Two-dimensional H⁻ with a screening length of 50, odd under reflection: a lower bound from the local energy, built term by term

Electrons 1 and 2 move in the xy plane around a fixed nucleus of charge 1. Their distances from it are a and b, and from each other u, and ∇ acts on the coordinates of both. A plasma screens each interaction over a length of 50. E is the lowest level with orbital angular momentum 0 whose spatial wave function is odd under y → −y. In atomic units
  H = −∇²/2 + V, with V = −exp(−0.02a)/a − exp(−0.02b)/b + exp(−0.02u)/u.
A large variational calculation gives E ≈ −0.207605 (computed). The task is to prove a lower bound without a basis set.

For x ≥ 0, 1 − 2x/(2 + x) ≤ exp(−x) ≤ 1 − 12x/(12 + 6x + x²). So for lower bounds V may be replaced by the smaller, rational
  V = −1/a − 1/b + 1/u − 2/(100 + u) + 600/(30000 + 300a + a²) + 600/(30000 + 300b + b²).
The configurations are |a − b| ≤ u ≤ a + b. The cosines of the triangle's angles at 1, 2 and the nucleus are c₁ = (a² + u² − b²)/(2au), c₂ = (b² + u² − a²)/(2bu) and c = (a² + b² − u²)/(2ab). The Cartesian coordinates x₁, y₁, x₂, y₂ are measured from the nucleus. The lowest state is unique and has no nodes beyond those that its symmetry forces, so it is χ times a function of a, b and u that is symmetric in a and b, where χ = x₁y₂ − y₁x₂. As ∇²χ = 0, ∇²(χf) = χΔf, where Δf = ∇²f + 2∇χ·∇f/χ. Then
  |∇a|² = 1, |∇b|² = 1, |∇u|² = 2, ∇a·∇b = 0, ∇a·∇u = c₁, ∇b·∇u = c₂, Δa = 3/a, Δb = 3/b, Δu = 6/u.

The local energy of φ = χ exp(−S) is
  W = Hφ/φ = V + ΔS/2 − |∇S|²/2.
For any state ψ of this form, integration by parts gives ⟨ψ|H − W|ψ⟩ = ∫|∇ψ − ψ∇φ/φ|²/2 ≥ 0, so E ≥ inf W (Barta's inequality). Here S must be finite inside the region. It may have cusps, but no kink across a surface, which would add a delta function to W. W is concave in the coefficients of S, so optimizing them is a convex problem with one constraint for each configuration, and only a few constraints are active. Adding a multiple of f to S changes W at the rate Δf/2 − ∇S·∇f. It can raise the best bound by at most its coefficient times the sum of these rates, weighted by the active constraints' Lagrange multipliers. Limits are for ε → 0⁺. Where W diverges, the constraint is that its leading coefficient is not negative, and the rates are those of that coefficient. The rates use the printed coefficients. Multipliers and optimized values are only computed. The multipliers add up to 1, apart from those where W diverges, and negligible ones are left out. “Proved” means that W ≥ the bound, with its denominators cleared, was verified rigorously for all configurations by Bernstein subdivision. Proved bounds are rounded down, and the gaps and their percentages come from the bounds and E as printed.

Start with S = α(a + b) + βu, for which
  W = (3α − 2)/(2a) + (3α − 2)/(2b) + (3β + 1)/u − α² − β² − αβc₁ − αβc₂ − 2/(100 + u) + 600/(30000 + 300a + a²) + 600/(30000 + 300b + b²).
With β = 0.0009 and α = 0.67, E ≥ −0.46 is proved, which leaves a gap of 0.25 to the computed E.
At the optimum, the active constraints are:
  (1) a = 2/ε, b = 1/ε, u = 1/ε (both far away, in line on the same side of the nucleus): W → −α² − β², multiplier 1
  (2) a = 5 + ε, b = ε, u = 5 (electron 2 at the nucleus, in line on the same side of the nucleus): εW → 3α/2 − 1, multiplier 0.89

Each new term comes from a scan of simple ones, with constants sized from the variational wave function. Every candidate in turn is added, with all the coefficients roughly optimized, and one is picked by how much of the gap it closes, with a penalty for a long Δf. The other candidates shown are sampled afterwards, favouring those that gain, but leaving out any that beat it or nearly tie. Pairs of the candidates shown are tried too, though some may be skipped. A pair is kept only if it looks clearly better than those tried that include the term picked and have no tiny coefficient. The search also tries dropping a term that it added earlier, or changing any constant in it. These tries are reported only when they are adopted.

Round 1. About 130 candidates are tried for a term γf, including these:
  f = au/(5 + a + b + u) + bu/(5 + a + b + u).
  f = (a − u)/(5 + a + u) + (b − u)/(5 + b + u).
  f = u²/(a + b), Δf = 16/(a + b) − 3u²/(a(a + b)²) − 3u²/(b(a + b)²) − 4u(c₁ + c₂)/(a + b)² + 4u²/(a + b)³.
  f = ab/(a + b), Δf = 3a/(b(a + b)) + 3b/(a(a + b)) − 5a/(a + b)² − 5b/(a + b)² + 4ab/(a + b)³.
  f = ln(20 + a) + ln(20 + b), Δf = 3/(a(20 + a)) − 1/(20 + a)² + 3/(b(20 + b)) − 1/(20 + b)².
One more from the sample is left out, because its weighted sum of rates is unreliable.
With all the coefficients optimized again:
  f | rates at (1), (2) | weighted sum | best γ | bound
  au/(5 + a + b + u) + bu/(5 + a + b + u) | −0.085, 0.33 | 0.21 | no gain (meaning under about 1% of what is left to gain)
  (a − u)/(5 + a + u) + (b − u)/(5 + b + u) | 0, 0.23 | 0.20 | no gain
  u²/(a + b) | 0.15, −1.5 | −1.2 | no gain
  ab/(a + b) | −0.37, 1.5 | 0.97 | 0.20 | −0.336
  ln(20 + a) + ln(20 + b) | 0, 0.075 | 0.067 | 18 | −0.264
Keep ln(20 + a) + ln(20 + b), so that S = α(a + b) + βu + γ(ln(20 + a) + ln(20 + b)).
With γ = 18, β = −0.03 and α = −0.17, E ≥ −0.266 is proved, which leaves a gap of 0.058.
At the optimum, the active constraints are:
  (1) a = 4.95, b = 2.85, u = 7.8 (in line on opposite sides of the nucleus): multiplier 0.48
  (2) a = 13.07, b = 1.37, u = 11.7 (in line on the same side of the nucleus): multiplier 0.44
  (3) a = 1/ε + 1.5, b = 1.5, u = 1/ε (electron 1 far away, in line on the same side of the nucleus): multiplier 0.08
Constraint (2) lies on a = b + ℓ, u = ℓ for some ℓ, where
  W = (3α − 2)/(2b) + (3β + 1)/ℓ − 2/(100 + ℓ) + 3γ/(2b(20 + b)) − γ/(2(20 + b)²) + 3γ/(2(20 + b + ℓ)(b + ℓ)) − γ/(2(20 + b + ℓ)²) + 600/(30000 + 300b + 300ℓ + b² + 2bℓ + ℓ²) + 600/(30000 + 300b + b²) + (3α − 2)/(2(b + ℓ)) − (α + β + γ/(20 + b + ℓ))²/2 − (α − β + γ/(20 + b))²/2.

Round 2. About 130 candidates are tried for a term δf, including these:
  f = b²/(a + u) + a²/(b + u), Δf = 8/(a + u) − 3b²/(a(a + u)²) − 6b²/(u(a + u)²) − 4bc₂/(a + u)² + 2b²(3 + 2c₁)/(a + u)³ + 8/(b + u) − 3a²/(b(b + u)²) − 6a²/(u(b + u)²) − 4ac₁/(b + u)² + 2a²(3 + 2c₂)/(b + u)³.
  f = a²/(20 + a) + b²/(20 + b), Δf = 8/(20 + a) − 7a/(20 + a)² + 2a²/(20 + a)³ + 8/(20 + b) − 7b/(20 + b)² + 2b²/(20 + b)³.
  f = (b − u)³/(5 + a)² + (a − u)³/(5 + b)².
  f = ab/(10 + a + b), Δf = 3a/(b(10 + a + b)) + 3b/(a(10 + a + b)) − 5a/(10 + a + b)² − 5b/(10 + a + b)² + 4ab/(10 + a + b)³.
  f = ab/(3 + a + b), Δf = 3a/(b(3 + a + b)) + 3b/(a(3 + a + b)) − 5a/(3 + a + b)² − 5b/(3 + a + b)² + 4ab/(3 + a + b)³.
With all the coefficients optimized again:
  f | rates at (1), (2), (3) | weighted sum | best δ | bound
  b²/(a + u) + a²/(b + u) | 0.16, −1.4, −0.8 | −0.60 | −0.12 | −0.239
  a²/(20 + a) + b²/(20 + b) | −0.033, −0.045, 0.28 | −0.013 | −0.25 | −0.263
  (b − u)³/(5 + a)² + (a − u)³/(5 + b)² | 0.54, −0.76, −1.4 | −0.19 | −0.015 | −0.262
  ab/(10 + a + b) | −0.059, 0.17, 0.30 | 0.070 | 0.12 | −0.257
  ab/(3 + a + b) | −0.096, 0.23, 0.30 | 0.079 | 0.093 | −0.258
Keep b²/(a + u) + a²/(b + u), so that S = α(a + b) + βu + γ(ln(20 + a) + ln(20 + b)) + δ(b²/(a + u) + a²/(b + u)).
With δ = −0.11, γ = 8, β = −0.12 and α = 0.25, E ≥ −0.24 is proved, which leaves a gap of 0.032.
At the optimum, the active constraints are:
  (1) a = 9.87, b = 2.08, u = 9.88 (84° apart as seen from the nucleus): multiplier 0.95
  (2) a = 1.35, b = 1.35, u = 2.7 (in line on opposite sides of the nucleus): multiplier 0.05
Constraint (2) lies on a = 0.5u, b = 0.5u, where
  W = (162α + 81β + 104δ − 81)/(27u) − 2/(100 + u) + 6γ/(u(20 + 0.5u)) − γ/(20 + 0.5u)² + 1200/(30000 + 150u + 0.25u²) − (α + β + δ/3 + γ/(20 + 0.5u))².

Round 3. About 120 candidates are tried for a term ηf, including these:
  f = (a − u)/(5 + a + u) + (b − u)/(5 + b + u).
  f = (a − b)²/(10 + a + b), Δf = 6(a − b)/(a(10 + a + b)) − 6(a − b)/(b(10 + a + b)) + 4/(10 + a + b) − 3(a − b)²/(a(10 + a + b)²) − 3(a − b)²/(b(10 + a + b)²) + 4(a − b)²/(10 + a + b)³.
  f = ln(500 + a² + u²) + ln(500 + b² + u²), Δf = 24/(500 + a² + u²) − 4a²/(500 + a² + u²)² − 8u²/(500 + a² + u²)² − 8auc₁/(500 + a² + u²)² + 24/(500 + b² + u²) − 4b²/(500 + b² + u²)² − 8u²/(500 + b² + u²)² − 8buc₂/(500 + b² + u²)².
  f = (b − u)³/(5 + a)² + (a − u)³/(5 + b)².
  f = ab/(30 + a + b), Δf = 3a/(b(30 + a + b)) + 3b/(a(30 + a + b)) − 5a/(30 + a + b)² − 5b/(30 + a + b)² + 4ab/(30 + a + b)³.
  f = au/(a + u) + bu/(b + u).
  f = ln(20 + a + b + u), Δf = 3/(a(20 + a + b + u)) + 3/(b(20 + a + b + u)) + 6/(u(20 + a + b + u)) − 2(2 + c₁ + c₂)/(20 + a + b + u)².
With all the coefficients optimized again:
  f | rates at (1), (2) | weighted sum | best η | bound
  (a − u)/(5 + a + u) + (b − u)/(5 + b + u) | 0.00037, 0.14 | 0.0074 | 0.62 | −0.236
  (a − b)²/(10 + a + b) | −0.032, 0.16 | −0.022 | −0.019 | −0.238
  ln(500 + a² + u²) + ln(500 + b² + u²) | 0.0018, 0.022 | 0.0028 | 0.35 | −0.238
  (b − u)³/(5 + a)² + (a − u)³/(5 + b)² | −0.20, 0.027 | −0.19 | −0.021 | −0.235
  ab/(30 + a + b) | 0.0022, 0.048 | 0.0045 | no gain
  au/(a + u) + bu/(b + u) | −0.069, 0.50 | −0.041 | −0.27 | −0.231
  ln(20 + a + b + u) | −0.0040, 0.051 | −0.0013 | −1.1 | −0.238
Keep au/(a + u) + bu/(b + u), so that S = α(a + b) + βu + γ(ln(20 + a) + ln(20 + b)) + δ(b²/(a + u) + a²/(b + u)) + η(au/(a + u) + bu/(b + u)).
With η = −0.26, δ = −0.16, γ = 10, β = −0.09 and α = 0.317, E ≥ −0.231 is proved, which leaves a gap of 0.023.
At the optimum, the active constraints are:
  (1) a = 10.2, b = 2.6, u = 9.8 (74° apart as seen from the nucleus): multiplier 0.75
  (2) a = 5.65, b = 1.15, u = 6.8 (in line on opposite sides of the nucleus): multiplier 0.24
  (3) a = 14, b = 8, u = 6 (in line on the same side of the nucleus): multiplier 0.01

Round 4. About 120 candidates are tried for a term ζf, including these:
  f = abu/(50 + a + b + u)².
  f = ln(200 + a²) + ln(200 + b²), Δf = 8/(200 + a²) − 4a²/(200 + a²)² + 8/(200 + b²) − 4b²/(200 + b²)².
  f = ab/(30 + a + b).
  f = ln(50 + (a − b)²), Δf = 6(a − b)/(a(50 + (a − b)²)) − 6(a − b)/(b(50 + (a − b)²)) + 4/(50 + (a − b)²) − 8(a − b)²/(50 + (a − b)²)².
One more from the sample is left out, because its weighted sum of rates is unreliable.
With all the coefficients optimized again:
  f | rates at (1), (2), (3) | weighted sum | best ζ | bound
  abu/(50 + a + b + u)² | −0.0021, 0.0067, 0.0082 | 0.00012 | no gain
  ln(200 + a²) + ln(200 + b²) | −0.0048, 0.013, −0.039 | −0.00087 | −1.0 | −0.2304
  ab/(30 + a + b) | −0.0317, 0.100, −0.148 | −0.0013 | no gain
  ln(50 + (a − b)²) | −0.0061, −0.089, 0.076 | −0.025 | −0.22 | −0.2268
Keep ln(50 + (a − b)²), so that S = α(a + b) + βu + γ(ln(20 + a) + ln(20 + b)) + δ(b²/(a + u) + a²/(b + u)) + η(au/(a + u) + bu/(b + u)) + ζ ln(50 + (a − b)²).
With ζ = −0.2, η = −0.23, δ = −0.13, γ = 9, β = −0.073 and α = 0.33, E ≥ −0.2278 is proved, which leaves a gap of 0.020.
At the optimum, the active constraints are:
  (1) a = 12.6, b = 2.6, u = 12 (71° apart as seen from the nucleus): multiplier 0.56
  (2) a = 3.62, b = 1.68, u = 5.3 (in line on opposite sides of the nucleus): multiplier 0.37
  (3) a = 15, b = 8, u = 7 (in line on the same side of the nucleus): multiplier 0.04
  (4) a = 961, b = 1, u = 960 (in line on the same side of the nucleus): multiplier 0.03

Round 5. About 120 candidates are tried for a term κf, including these:
  f = u², Δf = 16. It makes ε²W → −4κ² at a = 1/ε + 5, b = 5, u = 1/ε, so κ = 0.
  f = ab/(a + b).
  f = ln(3 + u), Δf = 6/(u(3 + u)) − 2/(3 + u)².
  f = ab/(10 + a + b)², Δf = 3a/(b(10 + a + b)²) + 3b/(a(10 + a + b)²) − 10a/(10 + a + b)³ − 10b/(10 + a + b)³ + 12ab/(10 + a + b)⁴.
  f = (a − b)²/(3 + u)², Δf = 6(a − b)/(a(3 + u)²) − 6(a − b)/(b(3 + u)²) + 4/(3 + u)² − 12(a − b)²/(u(3 + u)³) + 8(a − b)(c₂ − c₁)/(3 + u)³ + 12(a − b)²/(3 + u)⁴.
With all the coefficients optimized again:
  f | rates at (1), (2), (3), (4) | weighted sum | best κ | bound
  ab/(a + b) | −0.12, 0.064, −0.28, 0.84 | −0.030 | −0.038 | −0.2263
  ln(3 + u) | 0.0039, −0.058, 0.090, 0.00067 | −0.016 | −0.19 | −0.2256
  ab/(10 + a + b)² | −0.0029, 0.0022, −0.0048, 0.00085 | −0.00098 | −5.5 | −0.2241
  (a − b)²/(3 + u)² | −0.0037, 0.019, −0.037, −0.0031 | 0.0034 | no gain
Keep ab/(10 + a + b)², so that S = α(a + b) + βu + γ(ln(20 + a) + ln(20 + b)) + δ(b²/(a + u) + a²/(b + u)) + η(au/(a + u) + bu/(b + u)) + ζ ln(50 + (a − b)²) + κab/(10 + a + b)².
With κ = −5, ζ = −0.36, η = −0.16, δ = −0.13, γ = 10, β = −0.094 and α = 0.294, E ≥ −0.2249 is proved, which leaves a gap of 0.017.
At the optimum, the active constraints are:
  (1) a = 11.8, b = 3.2, u = 10.7 (62° apart as seen from the nucleus): multiplier 0.53
  (2) a = 2.8, b = 2.4, u = 5.1 (157° apart as seen from the nucleus): multiplier 0.31
  (3) a = 14.85, b = 0.85, u = 15.7 (in line on opposite sides of the nucleus): multiplier 0.11
  (4) a = 1503.2, b = 3.2, u = 1500 (in line on the same side of the nucleus): multiplier 0.05

Round 6. About 110 candidates are tried for a term νf, including these:
  f = (b − u)²/(20 + a)² + (a − u)²/(20 + b)².
  f = ln(30 + a² + b²), Δf = 16/(30 + a² + b²) − 4a²/(30 + a² + b²)² − 4b²/(30 + a² + b²)².
  f = au/(20 + a + b + u) + bu/(20 + a + b + u).
  f = ab/(a + b).
  f = 1/(20 + a + b + u), Δf = −3/(a(20 + a + b + u)²) − 3/(b(20 + a + b + u)²) − 6/(u(20 + a + b + u)²) + 4(2 + c₁ + c₂)/(20 + a + b + u)³.
One more from the sample is left out, because its weighted sum of rates is unreliable.
With all the coefficients optimized again:
  f | rates at (1), (2), (3), (4) | weighted sum | best ν | bound
  (b − u)²/(20 + a)² + (a − u)²/(20 + b)² | 0.010, −0.0061, −0.043, −0.0058 | −0.0016 | no gain
  ln(30 + a² + b²) | −0.022, 0.060, −0.0076, 0.0000059 | 0.0061 | 0.22 | −0.2233
  au/(20 + a + b + u) + bu/(20 + a + b + u) | −0.0032, 0.019, 0.072, 0.12 | 0.018 | 0.31 | −0.2215
  ab/(a + b) | −0.18, −0.033, 0.95, −0.23 | −0.013 | −0.022 | −0.2240
  1/(20 + a + b + u) | 0.00011, 0.00035, −0.000058, −0.000000052 | 0.00016 | 34 | −0.2212
Keep 1/(20 + a + b + u), so that S = α(a + b) + βu + γ(ln(20 + a) + ln(20 + b)) + δ(b²/(a + u) + a²/(b + u)) + η(au/(a + u) + bu/(b + u)) + ζ ln(50 + (a − b)²) + κab/(10 + a + b)² + ν/(20 + a + b + u).
With ν = 30, κ = −6, ζ = −0.56, η = −0.16, δ = −0.107, γ = 12.7, β = −0.067 and α = 0.191, E ≥ −0.2215 is proved, which leaves a gap of 0.014.

In all, S = 0.191(a + b) − 0.067u + 12.7(ln(20 + a) + ln(20 + b)) − 0.107(b²/(a + u) + a²/(b + u)) − 0.16(au/(a + u) + bu/(b + u)) − 0.56 ln(50 + (a − b)²) − 6ab/(10 + a + b)² + 30/(20 + a + b + u)
gives E ≥ −0.2215. The gap is 5.5% of the first one. Optimized, all the terms give −0.2212, and leaving out one that was added earlier would give:
  without ln(20 + a) + ln(20 + b): −0.249
  without b²/(a + u) + a²/(b + u): −0.241
  without au/(a + u) + bu/(b + u): −0.2258
  without ln(50 + (a − b)²): −0.229
  without ab/(10 + a + b)²: −0.2259